Closed-form bounds for a benzenoid C₃₄H₂₀ hydrocarbon of eight rings in the Hubbard model

The molecule is C₃₄H₂₀, with the SMILES c1ccc2cc3c(ccc4ccc5cc6c(ccc7c8ccccc8ccc67)cc5c43)cc2c1. Its 34 carbons, numbered in that order, have one π orbital each, and the 41 bonds are 1–2–…–28, 29–30–31, 32–33–34, 1–34, 4–33, 6–31, 7–32, 10–31, 13–30, 15–28, 16–29, 19–28 and 20–25. The Hamiltonian is H = −t Σ hᵢⱼ + U Σ nᵢ↑nᵢ↓, where hᵢⱼ = Σσ (c†ᵢσ cⱼσ + h.c.) hops along a bond. Here t = 1 and U = 1, so energies are in units of t.

We bracket E₀, the lowest energy of this finite lattice model with 34 π electrons, from the bond graph and its spectrum. Working figures are rounded, while bounds come from interval arithmetic.

Bounds are rounded outwards (lower ones down, upper ones up), and working figures to the nearest. Gaps and percentages come from the printed bounds.

The graph is bipartite, with the 17 atoms 1, 3, 5, 7, 9, 11, 13, 15, 17, 19, 21, 23, 25, 27, 29, 31 and 33 on one sublattice and 17 on the other, so by Lieb's theorem the ground state has spin 0. Its adjacency matrix A has no zero eigenvalues, and the eigenvalues are ±x, where y = x² solves y¹⁷ − 41y¹⁶ + 758y¹⁵ − … − 1681 = 0. So x = 2.57456, 2.46193, 2.27338, 2.08109, 1.82545, 1.62153, 1.53665, 1.45769, 1.37281, 1.26557, 1.17762, 1.05897, 0.92705, 0.77222, 0.72521, 0.50614 and 0.36219. Dropping the repulsion gives E₀ ≥ −2Σx ≥ −48.001.

At half filling the repulsion equals 0.5Σ(nᵢ − 1)². Shared equally among each atom's bonds, it leaves 41 dimers, whose lowest states are singlets at w/2 − √(w²/4 + 4), with w the mean of 1/degree over the two ends.

degrees | bonds | w | energy ≥
2 and 2 | 10 | 1/2 | −1.7656
2 and 3 | 20 | 5/12 | −1.8025
3 and 3 | 11 | 1/3 | −1.8403

These add up to −73.9493, worse than dropping the repulsion. Give each atom all of its repulsion and half of each hop. Its d neighbours act as one orbital with hopping √d/2, so that star's lowest energy is 0.25 − √(0.0625 + d). With 20 of degree 2 and 14 of degree 3, E₀ ≥ −20×1.1862 − 14×1.5000 = −44.7240.

Langer and Mattis's bound splits H − 8.5 by spin, into two copies of Tσ + 0.25Σsᵢ(nᵢσ − ½), where Tσ is one spin's hopping and sᵢ = 2nᵢ,−σ − 1 = ±1 is conserved. With s the diagonal matrix of those signs, each is at least −½tr√(A² + 0.0625 − 0.25(As + sA)). Changing sign on one sublattice reverses only the last term, so by concavity it can be dropped:
E₀ ≥ 8.5 − tr√(A² + 0.0625) ≈ 8.5 − 2(2.58667 + 2.47459 + 2.28708 + 2.09605 + 1.84249 + 1.64069 + 1.55685 + 1.47897 + 1.39539 + 1.29003 + 1.20386 + 1.08808 + 0.96017 + 0.81168 + 0.76709 + 0.56452 + 0.44009) = −40.46860, and the certified bound is E₀ ≥ −40.469.

From above, the free determinant has double occupancy 1/4 on each atom, so E₀ ≤ 8.5 − 2Σx ≤ −39.500.

The free determinant Φ can also be mixed with Σ(nᵢ↑ − ½)(nᵢ↓ − ½)Φ. Φ's bond orders pᵢⱼ = (sign A)ᵢⱼ run from 0.464 on 15–28 to 0.768 on 8–9. Before rounding, they have Σp⁴ = 5.695 over all pairs and Σp³ = 8.821 over bonds. By Wick's theorem the new state has norm² v = (34 + 2×5.695)/16 = 2.837, and lies (48.000 + 2×8.821)/(4v) = 5.784 above Φ. This two-state mixture has about −39.500 + 2.892 − √(2.892² + v), and gives E₀ ≤ −39.954.

With the two-state mixture, −40.469 ≤ E₀ ≤ −39.954, a gap of 1.3% of that state's binding energy from separate atoms. The ground state is also a trial state at any other U′, with energy E₀ + (U′ − 1)D, where D = Σ⟨nᵢ↑nᵢ↓⟩. Langer and Mattis's bound is −48.001 at U′ = 0 and −34.610 at U′ = 2, so (−34.610 + 39.954)/1 ≤ D ≤ (−39.954 + 48.001)/1. The mean double occupancy D/34 therefore lies between 0.157 and 0.237.